Raising a lower bound a few operators at a time: 5 electrons in 5 orbitals of the radical [CH]=NO with its C–N bond stretched to 2.60 Å

The radical CH₂NO (SMILES [CH]=NO), with its C–N bond stretched from 1.23 to 2.60 Å. It lies in the xy plane. We keep 5 electrons in 5 localized ROHF/cc-pVDZ orbitals of the doublet, and freeze the other 18. Filled in the mean field: 1 = sp(C), 2 = pz(N). Half filled: 3 = p(C). Empty: 4 = pz(C), 5 = p(N).

Let a_p and b_p remove an up and a down electron from orbital p, and E_pq = a_p†a_q + b_p†b_q. Then H = Σ h_pq E_pq + ½ Σ (pq|rs) (E_pq E_rs − δ_qr E_ps) is defined by these rounded integrals, with h_pq = h_qp and (pq|rs) = (qp|rs) = (rs|pq). Any others are set to zero. That can drop small repulsion integrals. With that and the rounding, this H is only a model of the active space. Energies are in millihartree.
h11 = −2102, h22 = −1774, h33 = −1785, h44 = −1802, h55 = −1763, h13 = 58, h15 = 18, h24 = −6, h35 = 6
(11|11) = 626, (11|22) = 219, (11|33) = 526, (11|44) = 551, (11|55) = 238, (22|22) = 696, (22|33) = 208, (22|44) = 198, (22|55) = 625, (33|33) = 563, (33|44) = 526, (33|55) = 223, (44|44) = 608, (44|55) = 211, (55|55) = 696
(13|13) = 86, (14|14) = 93, (15|15) = 11, (24|24) = 2, (25|25) = 34, (34|34) = 29, (35|35) = 11, (45|45) = 2
(11|15) = −48, (11|24) = 14, (11|35) = 36, (22|13) = −32, (22|15) = 34, (22|24) = −29, (22|35) = −38, (33|13) = 4, (33|15) = −36, (33|24) = 13, (33|35) = 43, (44|13) = 2, (44|15) = −42, (44|24) = 16, (44|35) = 40, (55|13) = −35, (55|15) = 37, (55|24) = −24, (55|35) = −42
(12|14) = 5, (12|25) = 3, (13|15) = 5, (13|35) = −3, (14|45) = −10, (15|24) = −4, (15|35) = −9, (23|25) = −3, (24|35) = 4, (25|45) = −2, (34|45) = 4

E₀ is the lowest energy of this finite-basis H for 5 electrons with total spin 1/2. ⟨H⟩ is linear in the moments γ_pq = ⟨E_pq⟩ and Γ(pq|rs) = ⟨E_pq E_rs⟩ − δ_qr γ_ps, the spin-free one- and two-electron reduced density matrices (RDMs). As H is real, we can take the state to be real, with γ_pq = γ_qp and Γ(pq|rs) = Γ(rs|pq) = Γ(qp|sr). Minimizing ⟨H⟩ over all values of the moments that meet a chosen set of necessary conditions is a semidefinite program, and gives a lower bound (the variational 2-RDM method, or bootstrap).

Our operators are the excitations E_pq, the triplet excitations M_pq = √6 b_p†a_q, the singlet pairs S_pq = b_q a_p + b_p a_q, the triplet pairs T_pq = √6 a_q a_p, the hole pairs S† and T†, and c_p = √2 a_p and c†. The square roots only clear fractions. Averaging a state over all directions of its spin leaves γ and Γ unchanged, so we always do so, for trial states too. Then γ and Γ determine the averages of our operators' products. Normal ordering gives
⟨E_pq†E_rs⟩ = δ_pr γ_qs + Γ(qp|rs)
⟨M_pq†M_rs⟩ = 3δ_pr γ_qs − Γ(qp|rs) − 2Γ(qs|rp)
⟨S_pq†S_rs⟩ = Γ(pr|qs) + Γ(ps|qr)
For holes, add 2δ_pq w_rs + 2δ_rs w_pq − δ_ps w_rq − δ_rq w_ps to each Γ(pq|rs), where w = δ − γ.

The N-representability conditions that we impose are:
- Sum rules, two for the number of electrons and one for the total spin: Σ γ_pp = 5, Σ_r Γ(pq|rr) = 4γ_pq and Σ Γ(pq|qp) = −4.
- Box bounds: 0 ≤ γ_pp ≤ 2, 0 ≤ Γ(pp|qq) ≤ 4, and any other γ is within ±1 and Γ within ±2.
- ⟨A†A⟩ ≥ 0 for each single operator A above.
- The square O†O has ⟨O†O⟩ ≥ 0 for every real combination O of the operators in a chosen basis, so that their moment matrix ⟨A†B⟩ is positive semidefinite. It has a block for each type of operator, and the constant 1 counts as type E. Complete blocks give the P (S, T), Q (S†, T†) and G (E, M) conditions.

This H is small enough to diagonalize, so we do that first. To make a trial state, we take the main kets of the exact lowest state, and optimize and round their amplitudes. This trial state, which we don't normalize, gives an upper bound. In its kets, pq creates the singlet pair a_p†b_q† + a_q†b_p†, pp creates a_p†b_p†, and a lone p creates a_p†.
ψ = 50|11 35 2⟩ + 24|11 25 3⟩ − 14|11 33 2⟩ − 8|35 44 2⟩ − 4|25 44 3⟩ + 2|33 44 2⟩ − |13 44 2⟩
Its energy is U ≈ −6040.972. The orbitals hold 1.95, 1.00, 1.05, 0.05 and 0.95 electrons. By the gap we mean U minus the lower bound, and by a gain or loss a rise or fall of the lower bound. We also solve with complete blocks beforehand, and use that bound and E₀ to judge our progress and decide when to stop.

We start from 79 operators, and add 1 by a quick search that, after each solve, takes the candidate with the highest estimated gain per operator. That gives this basis:
Complete blocks: c, c†
Block E: all but E12, E21, E23, E25, E32, E42 and E52
Block M: all but M12, M21, M23, M24, M25, M32, M42 and M52
Block S: all but S12, S23, S24 and S25
Block S†: all but S12†, S23†, S24† and S25†
Block T: all but T12, T23, T24 and T25
Block T†: all but T12†, T23†, T24† and T25†
The bound is then −6139.2.

At each step we look for single operators or small groups that would rule out the current minimizer, and shortlist them, mainly by cheap estimates that use ψ. We try each candidate by solving again, and keep the one that raises the bound most per operator. Those that we show or work through are picked afterwards: the winner, and a sample that favours large gains and violations. Choices are made before rounding, and ties or very near ties are broken arbitrarily. Gains, losses and computed bounds follow from the rounded gaps, so a very small gain or loss shows as zero. Moments, matrix entries, weights and other diagnostics are each rounded from unrounded values, so they can disagree in the last digits, or show as zero when small. Numbers are computed in floating point unless they are called proved. Proved bounds are rounded outwards, and the windows between them come from the printed numbers. By the minimizer we mean the optimal moments, taken near their analytic centre if they aren't unique.

The dual solution is a certificate: it writes ⟨H⟩ as the bound plus nonnegative terms, such as weighted squares. A term's slack is its value in ψ, so the slacks add up to the gap and show where the bound, or ψ, falls short. In a tight certificate, an operator's square can therefore have a large weight only if the operator nearly annihilates ψ. A certificate's split into squares isn't unique, so squares that we quote in different places can come from different splits. In tables, O combines the new operators, and perhaps some already in the basis, so that its square has a negative average at the minimizer.

Step 1. The gap is 98.2. We try 26 candidates, and show 6.
Slack in each block or other part of the certificate, leaving out any that rounds to zero: box bounds 56, single operators 1, E 13, M 8, S 4, S† 12, c 4.
Terms with most slack, taking at most one from each block: 10(2 + Γ(12|14)) has 20; 10(2 + Γ(12|41)) has 20; the square of E11 + 0.99 E44 + 0.91 E33 − 2.94 + … with weight 83 has 11.
The off-diagonal moments that lower the minimizer's energy most, relative to ψ, are Γ(14|41) = −0.84 (0.00 in ψ; coefficient 93 in ⟨H⟩, counting every term with this moment), Γ(11|24) = −1.89 (0.00 in ψ; coefficient 28 in ⟨H⟩) and Γ(13|13) = −0.32 (0.00 in ψ; coefficient 86 in ⟨H⟩).
add | O | ⟨O†O⟩ | in ψ | gain
E12 | E12 + E14 | −5.7 | 0.07 | 45.6
M12 | M12 − 0.8 M41 | −7.4 | 3.8 | 40.3
M21 | M14 − 0.8 M21 | −7.6 | 2.0 | 26.1
M42 | M11 − M42 | −11 | 2.9 | 32.9
S24† | S11† + 0.8 S24† | −5.0 | 0.72 | 40.1
T25 | T45 + 0.8 T25 | −2.2 | 1.3 | 5.3
We keep E12, which moves an electron from pz(N) to sp(C). Since E12 puts an electron into the nearly full sp(C), it nearly annihilates ψ, and its square averages to only 0.025 there. The new certificate has E12 in the square of E12 + 0.48 E14 + 0.48 E41, with weight 10, and its cross terms with E12 supply all of the coefficient 10 of Γ(12|41) in ⟨H⟩.

Step 2. The gap is 52.6. We try 29 candidates, and show 12.
Terms with most slack: the square of E44 + E11 + 0.92 E33 − 2.93 + … with weight 99 has 10; 4.0(2 − Γ(25|45)) has 8; 4.0(2 − Γ(25|54)) has 8.
(a) The minimizer has Γ(25|45) = 2 (0.00 in ψ; coefficient −4 in ⟨H⟩), γ22 = 1.00, γ44 = 0.80, γ55 = 0.89, Γ(22|44) = 0.79, Γ(24|42) = 0.79 and Γ(55|55) = 0.00. For O = S55† − 0.8 S24†,
⟨O†O⟩ = [4 − 4γ55 + 2Γ(55|55)] + 0.64[2 − γ22 − γ44 + Γ(22|44) + Γ(24|42)] − 3.2Γ(25|45) = 0.44 + 1.14 − 6.40 = −4.82, against 0.82 in ψ.
Adding S24† gains 14.8.
(b) The minimizer has Γ(25|52) = −0.89 and Γ(45|54) = −0.11. For O = E25 − 0.8 E54,
⟨O†O⟩ = [γ55 + Γ(25|52)] + 0.64[γ44 + Γ(45|54)] − 1.6Γ(25|45) = 0.00 + 0.44 − 3.20 = −2.76, against 0.02 in ψ.
Adding E25 gains 15.7.
(c) The minimizer has Γ(25|54) = 2 (0.00 in ψ; coefficient −4 in ⟨H⟩) and γ24 = −0.83 (0.00 in ψ; coefficient −12 in ⟨H⟩). For A = S25† and B = S45†,
⟨A†A⟩ = 2 − γ22 − γ55 + Γ(22|55) + Γ(25|52) = 0.11
⟨A†B⟩ = −γ24 + Γ(24|55) + Γ(25|54) = 2.31, ⟨B†B⟩ = 2 − γ44 − γ55 + Γ(44|55) + Γ(45|54) = 0.93
So O = A − 0.8B has ⟨O†O⟩ = −3.0, against 0.71 in ψ.
Adding S25† gains 9.5.
Gains from other candidates: E42 → 14.7; M24 → 12.3; M25 → 6.5; M42 → 5.0; M52 → 14.6; S23 → 0.0; S24 → 12.7; S25 → 6.8; T12†, T23† and T25† → 0.0.
We keep E25, which moves an electron from p(N) to pz(N). The new certificate has E25 in the square of E25 − 0.08 E45 − 0.08 E54 − 0.05 E12, with weight 25, and its cross terms with E25 supply all of the coefficient −4 of Γ(25|45) in ⟨H⟩.

Step 3. The gap is 36.9. We try 31 candidates, and show 7.
Terms with most slack: the square of E11 + 0.99 E44 + 0.9 E33 − 2.89 + … with weight 74 has 10; the square of S11† + 0.32 S44† − 0.26 S15† + 0.26 S33† + … with weight 61 has 6.
(a) The minimizer has γ24 = −0.86 (0.00 in ψ; coefficient −12 in ⟨H⟩), Γ(24|44) = −0.71 (0.00 in ψ; coefficient 32 in ⟨H⟩), Γ(22|44) = 0.78 (0.05 in ψ), γ22 = 1.00, γ44 = 0.80, Γ(22|22) = 0.00, Γ(22|24) = 0.01, Γ(24|42) = 0.78 and Γ(44|44) = 0.01. For O = E44 + 0.7 E42 − 0.5 E22,
⟨O†O⟩ = [γ44 + Γ(44|44)] + 0.49[γ22 + Γ(24|42)] + 0.25[γ22 + Γ(22|22)] + 1.4[γ24 + Γ(24|44)] − Γ(22|44) − 0.7Γ(22|24) = 0.81 + 0.87 + 0.25 − 2.20 − 0.78 − 0.01 = −1.06, against 0.78 in ψ.
Adding E42 gains 14.8.
(b) For O = S22† − 0.6 S24†,
⟨O†O⟩ = [4 − 4γ22 + 2Γ(22|22)] + 0.36[2 − γ22 − γ44 + Γ(22|44) + Γ(24|42)] − 1.2[2Γ(22|24) − 2γ24] = 0.00 + 0.63 − 2.09 = −1.46, against 0.35 in ψ.
Adding S24† gains 7.6.
Gains from other candidates: E52 → 3.8; M24 → 7.3; M42 → 0.9; M52 → 3.1; T12† and T25† → 0.8.
We keep E42, which moves an electron from pz(N) to pz(C). The new certificate has E42 in the square of E44 + 0.87 E11 + 0.11 E42 − 2.02 + …, with weight 62, and its cross terms with E42 supply 11 of the coefficient 28 of Γ(11|24) in ⟨H⟩.

Step 4. The gap is 22.08. We try 21 candidates, and show 9.
Terms with most slack: the square of E12 + 0.94 E14 + 0.56 E41 − 0.08 E54 + … with weight 10 has 3.6; the square of M11 − 0.62 M15 + 0.5 M53 + 0.4 M22 + … with weight 5.6 has 3.0.
The minimizer has Γ(14|41) = −0.48 (0.00 in ψ; coefficient 93 in ⟨H⟩), Γ(12|14) = −0.52 (0.00 in ψ; coefficient 10 in ⟨H⟩), γ11 = 1.85, γ44 = 0.54 and Γ(12|21) = −0.83. For O = E14 + 0.4 E21,
⟨O†O⟩ = [γ44 + Γ(14|41)] + 0.16[γ11 + Γ(12|21)] + 0.8Γ(12|14) = 0.060 + 0.163 − 0.416 = −0.193, against 0.21 in ψ.
Adding E21 gains 3.66.
Other candidates:
add | O | ⟨O†O⟩ | in ψ | gain
E23 | E25 − 0.2 E23 | −0.019 | 0.061 | 0.08
E32 | E12 + 0.7 E25 + 0.4 E41 + 0.2 E32 | −0.027 | 0.39 | 0.00
E52 | E12 + 0.8 E52 + 0.3 E41 | −0.25 | 0.23 | 1.35
M21 | M14 − 0.5 M21 | −0.55 | 0.88 | 1.90
M23 | M23 + 0.6 M43 + 0.5 M45 | −0.068 | 2.0 | 0.00
S23 | S34 − 0.4 S23 | −0.12 | 0.26 | 0.00
S24† | S11† + 0.6 S24† + 0.4 S44† | −0.92 | 0.58 | 2.73
T12† | T12† + 0.8 T14† | −0.16 | 0.075 | 0.07
We keep E21, which moves an electron from sp(C) to pz(N).

Step 5. The gap is 18.42. We try 23 candidates, and show 11.
Slack by part: single operators 0.2, E 6.3, M 5.0, S 2.4, S† 4.5.
(a) The minimizer has Γ(15|42) = −0.23 (0.00 in ψ; coefficient −8 in ⟨H⟩), Γ(44|55) = 0.58 (0.05 in ψ), γ22 = 1.03, γ44 = 0.54, Γ(11|22) = 1.93, Γ(12|21) = −0.90, Γ(12|45) = −0.11 and Γ(45|54) = −0.11. For O = M12 − 0.7 M54,
⟨O†O⟩ = [3γ22 − 2Γ(11|22) − Γ(12|21)] + 0.49[3γ44 − 2Γ(44|55) − Γ(45|54)] + 1.4[Γ(12|45) + 2Γ(15|42)] = 0.13 + 0.28 − 0.80 = −0.39, against 0.11 in ψ.
Adding M12 gains 0.17.
(b) The minimizer has Γ(12|25) = −0.166 (0.00 in ψ; coefficient 6 in ⟨H⟩), Γ(12|54) = −0.27 (0.00 in ψ; coefficient 0 in ⟨H⟩), γ22 = 1.028, γ55 = 0.94, Γ(25|45) = 0.03 and Γ(25|52) = −0.93. For O = E12 + 0.9 E52 + 0.3 E45,
⟨O†O⟩ = [γ22 + Γ(12|21)] + 0.81[γ22 + Γ(25|52)] + 0.09[γ55 + Γ(45|54)] + 1.8Γ(12|25) + 0.6Γ(12|54) + 0.54Γ(25|45) = 0.128 + 0.079 + 0.075 − 0.299 − 0.162 + 0.016 = −0.163, against 0.14 in ψ.
Adding E52 gains 0.75.
(c) The minimizer has γ24 = 0.21 (0.00 in ψ; coefficient −12 in ⟨H⟩), Γ(23|52) = 0.48 (0.26 in ψ; coefficient −6 in ⟨H⟩), Γ(23|32) = −0.01 (0.39 in ψ; coefficient 0 in ⟨H⟩), Γ(23|54) = 0 and Γ(25|54) = 0.02. For O = E52 − 0.4 E32 − 0.4 E54,
⟨O†O⟩ = [γ22 + Γ(25|52)] + 0.16[γ22 + Γ(23|32)] + 0.16[γ44 + Γ(45|54)] − 0.8Γ(23|52) − 0.8[γ24 + Γ(25|54)] + 0.32Γ(23|54) = 0.10 + 0.16 + 0.07 − 0.38 − 0.18 + 0.00 = −0.23, against 0.068 in ψ.
Adding E32 and E52 gains 1.67, and separately they gain 0.07 and 0.75.
Gains from other candidates: M24 → 0.62; S24 → 0.19; S12†, S23† and S25† → 2.27; S24† → 0.26; T12, T23 and T25 → 0.00; T23 and T25 → 0.00; T24 → 0.06; T24† → 0.00.
We keep E32 and E52.

Step 6. The gap is 16.75. We try 17 candidates, and show 10.
(a) The minimizer has Γ(23|54) = 0.49 (0.00 in ψ; coefficient 0 in ⟨H⟩), Γ(24|53) = 0.43 (0.00 in ψ; coefficient 8 in ⟨H⟩), Γ(22|55) = 0.95, Γ(25|52) = −0.92, Γ(33|44) = 0.18 and Γ(34|43) = −0.17. For O = S25 − S34,
⟨O†O⟩ = [Γ(22|55) + Γ(25|52)] + [Γ(33|44) + Γ(34|43)] − 2[Γ(23|54) + Γ(24|53)] = 0.03 + 0.01 − 1.84 = −1.80, against 0.03 in ψ.
Adding S25 gains 0.99.
(b) The minimizer has Γ(23|43) = 0.18 (0.00 in ψ; coefficient 0 in ⟨H⟩), Γ(24|44) = −0.11 (0.00 in ψ; coefficient 32 in ⟨H⟩), Γ(34|34) = 0.039 (0.00 in ψ; coefficient 29 in ⟨H⟩), Γ(22|44) = 0.56, Γ(24|42) = 0.56, Γ(33|33) = 0.07 and Γ(44|44) = 0.03. For O = S44 − 0.9 S33 + 0.5 S24,
⟨O†O⟩ = 2Γ(44|44) + 1.62Γ(33|33) + 0.25[Γ(22|44) + Γ(24|42)] − 3.6Γ(34|34) + 2Γ(24|44) − 1.8Γ(23|43) = 0.06 + 0.11 + 0.28 − 0.14 − 0.22 − 0.32 = −0.23, against 0.27 in ψ.
Adding S24 gains 0.12.
(c) The minimizer has γ44 = 0.58, γ55 = 0.92, Γ(33|55) = 0.44 and Γ(35|53) = 0.37. For O = M24 + 0.6 M35,
⟨O†O⟩ = [3γ44 − 2Γ(22|44) − Γ(24|42)] + 0.36[3γ55 − 2Γ(33|55) − Γ(35|53)] − 1.2[2Γ(23|54) + Γ(24|53)] = 0.06 + 0.54 − 1.69 = −1.09, against 0.23 in ψ.
Adding M24 gains 1.89.
Gains from other candidates: E23 → 0.12; M12 → 0.11; M23 → 0.14; M42 → 1.08; S24† → 0.14; S25† → 1.10; T24 → 0.07.
We keep M24, which moves an electron from pz(C) to pz(N) and flips its spin. Since M24 takes an electron from the nearly empty pz(C), it nearly annihilates ψ, and its square averages to only 0.076 there. The new certificate has M24 in the square of M24 − 0.56 M15 − 0.42 M11 − 0.38 M53 + …, with weight 1.8, and its cross terms with M24 supply 1.3 of the coefficient 8 of Γ(24|35) in ⟨H⟩.

Step 7. The gap is 14.86. We try 21 candidates, and show 6.
Terms with most slack: the square of S11† + 0.26 S44† + 0.24 S33† − 0.17 S15† + … with weight 62 has 2.4; the square of E13 − 0.19 E55 + 0.16 E31 + 0.49 + … with weight 32 has 1.9.
add | O | ⟨O†O⟩ | in ψ | gain
M32 | M54 + 0.8 M14 + 0.6 M32 − 0.3 M34 − 0.2 M41 | −0.087 | 0.30 | 0.00
M52 | M14 + 0.4 M52 − 0.2 M41 − 0.2 M43 | −0.057 | 0.45 | 0.02
S25 | S25 − S34 | −0.74 | 0.027 | 0.53
S23†, S25† | S25† − 0.4 S34† − 0.3 S23† | −0.26 | 0.17 | 0.45
T24 | T24 + T35 | −0.65 | 0.51 | 0.14
T25 | T34 − 0.5 T45 + 0.4 T25 | −0.059 | 0.38 | 0.00
We keep S25, which takes a singlet pair from pz(N) and p(N). The new certificate has S25 in the square of S34 + 0.18 S45 − 0.1 S14 − 0.04 S25, with weight 30.

With 8 operators added, the bound is −6055.30 and the gap is 14.33. We stop here, because little is left to gain in this way.

Gains from completing one block: E → 0.06; M → 0.34; S → 0.15; S† → 0.79; T → 0.08; T† → 0.00.
Completing every block, which gives all of P, Q and G, would leave a gap of 12.78. Adding the T1 and T2 conditions as well, ⟨O†O + OO†⟩ ≥ 0 for every cubic O, would leave 2.225.

To see which of the first 6 choices still matter, we take each out of the final basis in turn:
operators | gain when added | loss if removed now
E12 | 45.6 | 1.42
E25 | 15.7 | 2.09
E42 | 14.8 | 9.46
E21 | 3.66 | 3.71
E32, E52 | 1.67 | 2.36
M24 | 1.89 | 1.43

The sum-of-squares certificate for the conditions that we chose, rounded to rational numbers and verified in exact arithmetic, proves E₀ ≥ −6055.31. These are some of its main squares:
weight | operator | slack
379 | E44 + 0.96 E33 + 0.95 E11 − 2.89 + … | 1.2
61 | S11† + 0.26 S44† + 0.25 S33† − 0.17 S15† + … | 2.3
45 | E14 + 0.2 E41 − 0.12 E54 + 0.1 E21 + … | 0.6
41 | E55 + 0.21 E15 + 0.18 E11 − 1.38 + … | 0.3
19 | S33 + 0.3 S35 + 0.17 S44 + 0.15 S11 + … | 1.5
17 | S44 + 0.15 S11 + 0.05 S35 − 0.04 S15 + … | 0.1
The sum E11 + E44 counts the electrons in sp(C) and pz(C) together, and that number fluctuates much less than its parts: its variance is 0.0005 in ψ, against 0.10 for E44 alone.
To see why S11† and S44† go together, note that S11†|35 44 2⟩ = S44†|11 35 2⟩. These kets have amplitudes −8 and 50 in ψ, so they cancel in S11† + 0.16 S44†. Its square averages to 0.0001 in ψ, against 0.10 for S11† alone.
Note that E14|35 44 2⟩ = E41|11 35 2⟩. These kets have amplitudes −8 and 50 in ψ, so they cancel in E14 + 0.16 E41. Its square averages to 0.00055 in ψ, against 0.050 for E14 alone.

With the trial state, we have proved −6055.31 ≤ E₀ ≤ −6040.97, a window of 14.34. Our earlier diagonalization gave E₀ ≈ −6042.51, so the lower bound is off by 12.80 and the upper by 1.54.